Metropolis dynamics of a binary source with two bits of memory

A doubly infinite stationary sequence of bits continues with a 1 after 00, 01, 10 and 11 with probabilities 1/4, 1/2, 1/3 and 2/3. Each site flips at the rate min(1, new probability/old probability). Bound the generator's gap Δ in equilibrium.

All bounds are rounded outwards (lower ones down, upper ones up), and the certificate's g − Σa is rounded down. The percentage width comes from the printed bounds, as does the percentage after “at least”, which is rounded down.

Minus the generator is H = Σhᵢ, where hᵢ flips site i (the dot), and is a projector times the sum g of its two rates:
context | 0 → 1 | 1 → 0 | g
00·00 | 16/81 | 1 | 97/81
00·01 10·00 | 8/27 | 1 | 35/27
00·10 01·00 10·01 | 4/9 | 1 | 13/9
00·11 11·00 | 8/9 | 1 | 17/9
01·01 10·10 | 2/3 | 1 | 5/3
01·10 10·11 11·01 | 1 | 3/4 | 7/4
01·11 11·10 | 1 | 3/8 | 11/8
11·11 | 1 | 3/16 | 19/16

Path coupling gives Δ ≥ κ if a one-site difference between two copies always heals faster, by κ, than it spreads. It spreads to a neighbour at the difference of that neighbour's two flip rates. The worst contexts, one for each net rate:
context | healing rate | spreading rates at offsets −2,−1,1,2 | net
1011·1111 | 19/16 | 1/4, 5/8, 9/16, 3/16 | −7/16
0111·1111 | 19/16 | 3/8, 9/16, 9/16, 3/16 | −1/2
1011·1101 | 19/16 | 1/4, 5/8, 5/8, 1/4 | −9/16
0111·1101 | 19/16 | 3/8, 9/16, 5/8, 1/4 | −5/8
0111·1110 | 19/16 | 3/8, 9/16, 9/16, 3/8 | −11/16
So it fails.

On 2 free sites (in parentheses) between fixed ones, the slowest blocks of H are
00(00,01,10,11)00: [[32,−16,−16,0], [−81,117,0,−36], [−81,0,117,−36], [0,−81,−81,162]]/81, characteristic polynomial x(9x − 13)(729x² − 2799x + 2162), eigenvalues 0, 1.07, 13/9, 2.77
01(00,01,10,11)10: [[32,−16,−16,0], [−24,48,0,−24], [−24,0,48,−24], [0,−9,−9,18]]/24, eigenvalues 0, 1, 2, 37/12
01(00,01,10,11)11 (and 1 more with this spectrum): [[80,−48,−32,0], [−36,84,0,−48], [−48,0,96,−48], [0,−18,−9,27]]/48, characteristic polynomial x(x − 1)(192x² − 956x + 1121), eigenvalues 0, 1, 1.89, 3.09
11(00,01,10,11)11: [[32,−16,−16,0], [−12,28,0,−16], [−12,0,28,−16], [0,−3,−3,6]]/16, characteristic polynomial x(4x − 7)(32x² − 132x + 97), eigenvalues 0, (33 − √313)/16, 7/4, (33 + √313)/16

On 3 free sites, the slowest blocks of H are
01(000,001,010,011,100,101,110,111)10: [[192,−64,−64,0,−64,0,0,0], [−144,384,0,−144,0,−96,0,0], [−144,0,432,−144,0,0,−144,0], [0,−108,−108,360,0,0,0,−144], [−144,0,0,0,384,−96,−144,0], [0,−144,0,0,−144,432,0,−144], [0,0,−108,0,−108,0,360,−144], [0,0,0,−54,0,−27,−54,135]]/144, eigenvalues 0, 0.796, (31 − √109)/12, 2.03, 2.15, …
11(000,001,010,011,100,101,110,111)11: [[320,−128,−64,0,−128,0,0,0], [−144,432,0,−144,0,−144,0,0], [−144,0,432,−144,0,0,−144,0], [0,−108,−54,306,0,0,0,−144], [−144,0,0,0,432,−144,−144,0], [0,−108,0,0,−108,360,0,−144], [0,0,−54,0,−108,0,306,−144], [0,0,0,−27,0,−27,−27,81]]/144, eigenvalues 0, 0.791, (41 − √241)/16, 1.92, 2.40, …

A short certificate, checked exactly, is M = 0.5{h₁,h₂} + 0.5{h₂,h₃} + {h₁,h₃} + ΣᵢΣ_P aᵢ(P) g(P) Pᵢ ≥ 0, where h = Σg(P) P, with one projector P for each context:
context | g | a₁, a₂, a₃ | g − Σa
00·00 | 97/81 | 0.35, 0.08, 0.33 | 0.437
00·01 | 35/27 | 0.07, 0.4, 0.39 | 0.436
00·10 | 13/9 | 0.15, 0.49, 0.37 | 0.434
00·11 | 17/9 | 0.39, 0.57, 0.49 | 0.438
01·00 | 13/9 | 0.39, 0.5, 0.12 | 0.434
01·01 | 5/3 | 0.3, 0.6, 0.33 | 0.436
01·10 | 7/4 | 0.7, −0.06, 0.68 | 0.43
01·11 | 11/8 | 0.3, 0.02, 0.62 | 0.435
10·00 | 35/27 | 0.39, 0.4, 0.07 | 0.436
10·01 | 13/9 | 0.2, 0.6, 0.21 | 0.434
10·10 | 5/3 | 0.33, 0.6, 0.3 | 0.436
10·11 | 7/4 | 0.45, 0.6, 0.27 | 0.43
11·00 | 17/9 | 0.49, 0.57, 0.39 | 0.438
11·01 | 7/4 | 0.3, 0.59, 0.43 | 0.43
11·10 | 11/8 | 0.62, 0.02, 0.3 | 0.435
11·11 | 19/16 | 0.3, 0.17, 0.28 | 0.4375
The anticommutators have total weight 1 at each distance up to 2, as in H², and farther terms commute and have products ≥ 0. So the translates of M add up to at most H² − 0.43H, and Δ ≥ 0.43.

The transfer matrix on 00, 01, 10, 11 is [[9,3,0,0], [0,0,6,6], [8,4,0,0], [0,0,4,8]]/12. From (x − 1)(72x³ − 30x² − 6x + 1) = 0 its top eigenvalue is 1, with left vector (16, 6, 6, 9) and right (1, 1, 1, 1). So P(000) = 12/37, P(001) = 4/37, P(010) = 3/37, P(011) = 3/37, P(100) = 4/37, P(101) = 2/37, P(110) = 3/37, P(111) = 6/37.

Upper bounds. A test function Σₓe^(ikx)uₓ gives Δ ≤ f/S, its Dirichlet form over its variance, per site. Below, [w] is 1 where the string w occurs and 0 elsewhere. For u = [0] at k = 0, f sums probability × rate × |change|² over one direction of each move that contributes: 0(1→0)0 3/37 × 1 × 1; 00(1→0)1 2/37 × 1 × 1; 10(1→0)10 1/111 × 1 × 1; 10(1→0)11 2/111 × 3/4 × 1; 01(1→0)0 1/37 × 1 × 1; 01(1→0)10 2/111 × 3/4 × 1; 01(1→0)11 4/111 × 3/8 × 1; 11(1→0)00 4/111 × 1 × 1; 11(1→0)01 2/111 × 3/4 × 1; 11(1→0)10 4/111 × 3/8 × 1; 11(1→0)11 8/111 × 3/16 × 1. S is the Fourier sum of the covariances at all distances. The best few distinct bounds from each length of string, with k the best multiple of π/2 or π/3 for each u:
u | mean | covariance at distance 0, 1, … | k | S | f | Δ ≤
[0] | 22/37 | 330/1369, 108/1369, 71/1369 | 0 | 0.609 | 32/111 | 0.474
[00] | 16/37 | 336/1369, 188/1369, 77/1369 | 0 | 0.763 | 53/111 | 0.626
[11] | 9/37 | 252/1369, 141/1369, 67/1369 | 0 | 0.598 | 41/111 | 0.618
[000] | 12/37 | 300/1369, 189/1369, 423/5476 | 0 | 0.7863 | 65/111 | 0.745
[111] | 6/37 | 186/1369, 112/1369, 188/4107 | 0 | 0.484 | 38/111 | 0.708
[1111] | 4/37 | 132/1369, 248/4107, 448/12321, 752/36963 | 0 | 0.372 | 101/333 | 0.816
Optimizing u on 3, 4, 5, 7, 9 sites (4, 8, 16, 64, 256 parameters, 0.7 s) gives Δ ≤ 0.4692, 0.4670, 0.4666, 0.4665, 0.4664 at k = 0.

Lower bounds. Let εₘ be the least nonzero level of m consecutive terms with the worst fixed boundary. Terms more than 2 apart commute, so their products are ≥ 0, and ‖h‖ ≤ 17/9. Squaring the block and adding its translates, as Knabe did, then gives Δ ≥ (mεₘ − 2² × 17/9)/(m − 2), which no length below makes positive. More flexibly, a semidefinite program makes Σᵢⱼhᵢhⱼ/(m − |i − j|) − γΣhᵢ/m + Y⊗1 − 1⊗Y ≥ 0 on the block, where Y acts on the excited states of m − 1 terms, within each class of strings that they connect. Over all translates Y cancels and only distant products are missing, so H² ≥ γH and Δ ≥ γ.
m | largest matrix | εₘ ≥ | that boundary | unknowns in Y | γ | seconds
3 | 8 | 0.7914 | 11…11 | 96 | 0.442 | 0.09
4 | 16 | 0.6831 | 01…10 | 448 | 0.4572 | 0.2
5 | 32 | 0.6226 | 01…10 | 1920 | 0.4621 | 2
6 | 64 | 0.5841 | 01…10 | – | not run | 0.05
7 | 128 | 0.5587 | 01…10 | – | not run | 0.1
8 | 256 | 0.5405 | 11…11 | – | not run | 0.6

What mattered at m = 5. Each version of that inequality is limited by a worst block state (uncertified), whose products at distance 0, 1, … add up to about the best γ, in units of its energy. With Y = 0 it has 12, 23, 30, 23, 12% of its energy on successive terms, whereas Y forces equal shares.
version | % of its energy in the leading contexts | products by distance | γ
Y = 0 | 11·11: 14, 01·11: 9, 11·10: 9, 10·11: 8, the rest: 60 | 1.524, −0.854, −0.361, 0.002, 0.0002 | 0.311
no products beyond distance 2 | 11·11: 19, 00·11: 10, 11·00: 10, 00·00: 9, the rest: 52 | 1.501, −0.735, −0.323 | 0.443
full | 11·11: 13, 00·11: 11, 11·00: 11, 00·00: 11, the rest: 54 | 1.515, −0.730, −0.330, 0.005, 0.002 | 0.4621

So 0.4621 ≤ Δ ≤ 0.4664, a width of 0.92% of the upper bound. The level ε₈ exceeds Δ by at least 15%.